A pseudospin-7/2 Bose gas with collision energies 0, 1, 3, 4: bounds for all particle numbers

N bosons share the 8 states of a pseudospin f = 7/2, such as the lowest Landau level of a sphere with 7 vortices. With n_F the number of pairs of total spin F = 1, 3, 5, 7,
H = n₃ + 3 n₅ + 4 n₇.
Bound the ground-state energy E_N for every N, and the energy per pair e = lim 2E_N/N².

Bounds are rounded outwards (lower ones down, upper ones up). Pair fractions are rounded to sum to 1.

The energy per pair is linear in the fractions x_F of pairs with each F, and any condensate bounds it from above. In one Zeeman state the x_F are squared Clebsch–Gordan coefficients, and the energies are about 4 for |7/2⟩, 3.538 for |5/2⟩, 2.834 for |3/2⟩ and 2.473 for |1/2⟩. The lowest has x = (4/21, 2/11, 20/91, 175/429). Among all superpositions of two Zeeman states, the following have the two lowest interior minima. The state √p |7/2⟩ + √(1 − p) |−7/2⟩ has 4 p² + 4 (1 − p)² + (436/429) p(1 − p), which is 967/429 ≤ 2.255 at p = 1/2. The state √p |3/2⟩ + √(1 − p) |−1/2⟩ has at most (1216/429) p² + (7426/3003) (1 − p)² + 4.2302 p(1 − p), which is at most 2.355 at p = 0.332. A search over all 8 amplitudes finds nothing below the best of these, so e ≤ 2.255, with x ≈ (0.292, 0.186, 0.022, 0.500).

For k = 1, …, 7, the rank-k multipole's square, N + 2 Σ R_k(F) n_F with the 6j symbol R_k(F) = 8{7/2 7/2 F; 7/2 7/2 k}, isn't negative. So G_k = Σ R_k(F) x_F ≥ −1/(N − 1), which tends to 0. Minimizing over the x_F under such conditions bounds e from below. Start from e ≥ 0 at x₁ = 1, and each time impose the violated one that gains most. Bounds come from the unrounded minima.
1. G₁ = (−59 x₁ − 39 x₃ − 3 x₅ + 49 x₇)/63 is −59/63 there. Imposing G₁ ≥ 0 gives e ≥ 2.185, at x₁ = 49/108 and x₇ = 59/108. In its place, G₃ (which was −0.62) would give 0.605, G₆ (which was −0.33) would give 0.392 and G₅ (which was −0.048) would give 0.348.
2. G₆ = (−143 x₁ + 221 x₃ + 53 x₅ + x₇)/429 is −0.150 there. Imposing G₆ ≥ 0 gives e ≥ 2.234, at x₁ ≈ 0.298, x₃ ≈ 0.191 and x₇ ≈ 0.511. In its place, G₃ (which was −0.16) would give 2.234 and G₅ (which was −0.013) would give 2.216.
3. G₅ = (−143 x₁ − 39 x₃ + 1089 x₅ + 49 x₇)/3003 is −0.0083 there. Imposing G₅ ≥ 0 gives e ≥ 2.253, at x₁ ≈ 0.29405, x₃ ≈ 0.18257, x₅ ≈ 0.02262 and x₇ ≈ 0.50076.
4. G₃ = (−143 x₁ + 93 x₃ − 3 x₅ + 49 x₇)/231 is −0.00260 there. Imposing G₃ ≥ 0 gives e ≥ 2.254, at x₁ ≈ 0.292, x₃ ≈ 0.186, x₅ ≈ 0.022 and x₇ ≈ 0.500.
All 7 now hold. As Σ x_F = 1,
x₃ + 3 x₅ + 4 x₇ = 967/429 + (2133/1001) G₁ + (197/84) G₅ + (37/156) G₃,
so for every N, (967/429) N(N − 1) − (674/143) N ≤ 2E_N ≤ (967/429) N(N − 1).

The two sides meet: e = 967/429, against a mean of 25/9 over all pair states. So the condensate √(1/2) |7/2⟩ + √(1/2) |−7/2⟩ is a global minimum, and any other also has G₁ = G₃ = G₅ = 0. Unrounded, the best condensate has G₁ = 0, G₂ ≈ 0.47, G₃ = 0, G₄ ≈ 0.071, G₅ = 0, G₆ ≈ 0.0023, G₇ ≈ 0.27.

At finite N, the bounds on E_N are:
N | ≥ (same certificate) | ≥ (linear program at this N) | ≤ (diagonalization) | ≤ (condensate)
6 | 19.6 | 26.0 | 26.7 | 33.9
8 | 44.2 | 52.6 | 53.3 | 63.2
9 | 59.9 | 69.2 | 71.3 | 81.2
12 | 120.4 | 132.5 | 134.0 | 148.8
16 | 232.7 | 248.2 | 250.8 | 270.5